Lowest energy at 3 flux quanta per cell in a rectangular lattice with plane group pm

A spinless charge in the infinite plane has H = (−i∇ − A)² + V, with

V = −0.1 C₁ − 0.05 C₂ − 0.05 C₃
C₁ = cos x
C₂ = sin y
C₃ = cos x cos y

The coordinates are the phases bᵢ·r of the cell's reciprocal basis, so ∇² = ∂x² + 2∂y², with energies in units of ħ²b₁²/2m. Reciprocal vectors G = (h, j) have integer entries, and |G|² = h² + 2j². Lengths are in units of 1/b₁. The field B = curl A is uniform, and B times the cell's area is 2π × 3. Bound the bottom E₀ of the spectrum.

Bounds are rounded outwards (lower ones down, upper ones up) unless marked ≈, and the factors exp(−X/2) and √(1 − exp(−X)) below are rounded up. Percentages come from the printed numbers.

The cell's area is 4π²/√2, so B ≈ 0.67523724, and without V the Landau levels are (2n + 1)B. Term by term V ≥ −(0.1×1 + 0.05×1 + 0.05×1) = −0.2, and subdividing the cell proves V ≥ v = −0.171. Hence E₀ ≥ B + v ≥ 0.5042. By the diamagnetic inequality, E₀ is also at least its value with no field, which plane waves put above −0.0059. To mix the two, let K = (−i∇ − A)² ≥ B and write H = 0.9K + (0.1K + V). The bracket is at least the bottom of −0.1∇² + V, which plane waves put above −0.0469. So E₀ ≥ 0.9B − 0.0469 ≥ 0.5608, better than either.

Let P project on the lowest Landau level. It turns a wave exp(iG·r) into exp(−X/2) times a unitary, with X = |G|²/2B. These are the waves of V and V²:

wave | G² | sum of coefficients' sizes ≤ | X | exp(−X/2) ≤
C₁ | 1 | 1 | 0.740 | 0.691
C₂ | 2 | 1 | 1.481 | 0.477
C₃ | 3 | 1 | 2.22 | 0.330
C₄ = cos y | 2 | 1 | 1.481 | 0.477
C₅ = cos x sin y | 3 | 1 | 2.22 | 0.330
C₆ = cos 2x | 4 | 1 | 2.96 | 0.228
C₇ = cos 2x cos y | 6 | 1 | 4.44 | 0.109
C₈ = cos 2y | 8 | 1 | 5.92 | 0.052
C₉ = cos x sin 2y | 9 | 1 | 6.66 | 0.036
C₁₀ = cos 2x cos 2y | 12 | 1 | 8.89 | 0.012

So ‖PVP‖ ≤ 0.1×0.691 + 0.05×0.477 + 0.05×0.33 = 0.10945. Each wave leaks out of the level with amplitude √(1 − exp(−X)), so the squared coupling to higher levels is at most (0.1×0.724 + 0.05×0.879 + 0.05×0.945)² ≤ 0.0268. It's also at most ‖PV²P‖, and
V² = 0.006875 + 0.005 C₄ + 0.01 C₅ + 0.005625 C₆ + 0.005 C₇ − 0.000625 C₈ + 0.0025 C₉ + 0.000625 C₁₀
makes that at most 0.006875 + 0.005×0.477 + 0.01×0.33 + 0.005625×0.228 + 0.005×0.109 + 0.000625×0.052 + 0.0025×0.036 + 0.000625×0.012 ≤ 0.0146. The two blocks of H are at least B − 0.10945 ≥ 0.56578 and 3B + v ≥ 1.85471. The 2×2 matrix with that diagonal and squared coupling 0.0146 gives E₀ ≥ 0.5545, which is no improvement. From above, the level's Gaussian state damps each wave by exp(−X). Centred at (0, 1/3)π, where C₁ ≈ 1.00, C₂ ≈ 0.87 and C₃ ≈ 0.50, it gives E₀ ≤ 0.6150.

The unitaries for (1, 0) and (0, 1) commute up to exp(±2πi × 1/3), so they reduce to 3×3 clock and shift matrices, times phases exp(iθ₁) and exp(iθ₂). Now let P keep N levels. At each θ, Ritz's method gives an upper bound. Any E < (2N + 1)B + v is a lower one if no eigenvalue falls below it on subtracting [PV²P − (PVP)²]/[(2N + 1)B + v − E] (Schur). The best state's energy is stationary in θ, so a grid of half-spacing δ misses it by at most ½Σ|V(G)|(|h| + |j|)²δ² ≈ 0.175δ², an allowance that the lower bounds include.

N | (2N + 1)B + v | E₀ ≥ | E₀ ≤ | width/(B − E₀) | allowance for θ | time
1 | 1.85 | 0.5999 | 0.6028 | 3.9% | 6.6×10⁻⁵ | 0.1 s
2 | 3.21 | 0.60109 | 0.60204 | 1.3% | 7.3×10⁻⁶ | 0.2 s
4 | 5.91 | 0.601196 | 0.601239 | 0.058% | 7.3×10⁻⁶ | 0.2 s
8 | 11.31 | 0.6012004 | 0.6012079 | 0.010% | 7.3×10⁻⁶ | 0.3 s

So 0.6012004 ≤ E₀ ≤ 0.6012079, and the lattice lowers the energy by between 0.0740293 and 0.0740369. The lowest level's upper bound alone finds 98% of the proved 0.0740293. At other fields:

flux quanta | B | E₀ | B − E₀
0 | 0 | [−0.0059, −0.0058] | [0.0058, 0.0059]
2 | 0.45016 | [0.3883, 0.3886] | [0.0615, 0.0619]
3 | 0.67523724 | [0.6012004, 0.6012079] | [0.0740293, 0.0740369]
6 | 1.35047 | [1.2500, 1.2503] | [0.1001, 0.1005]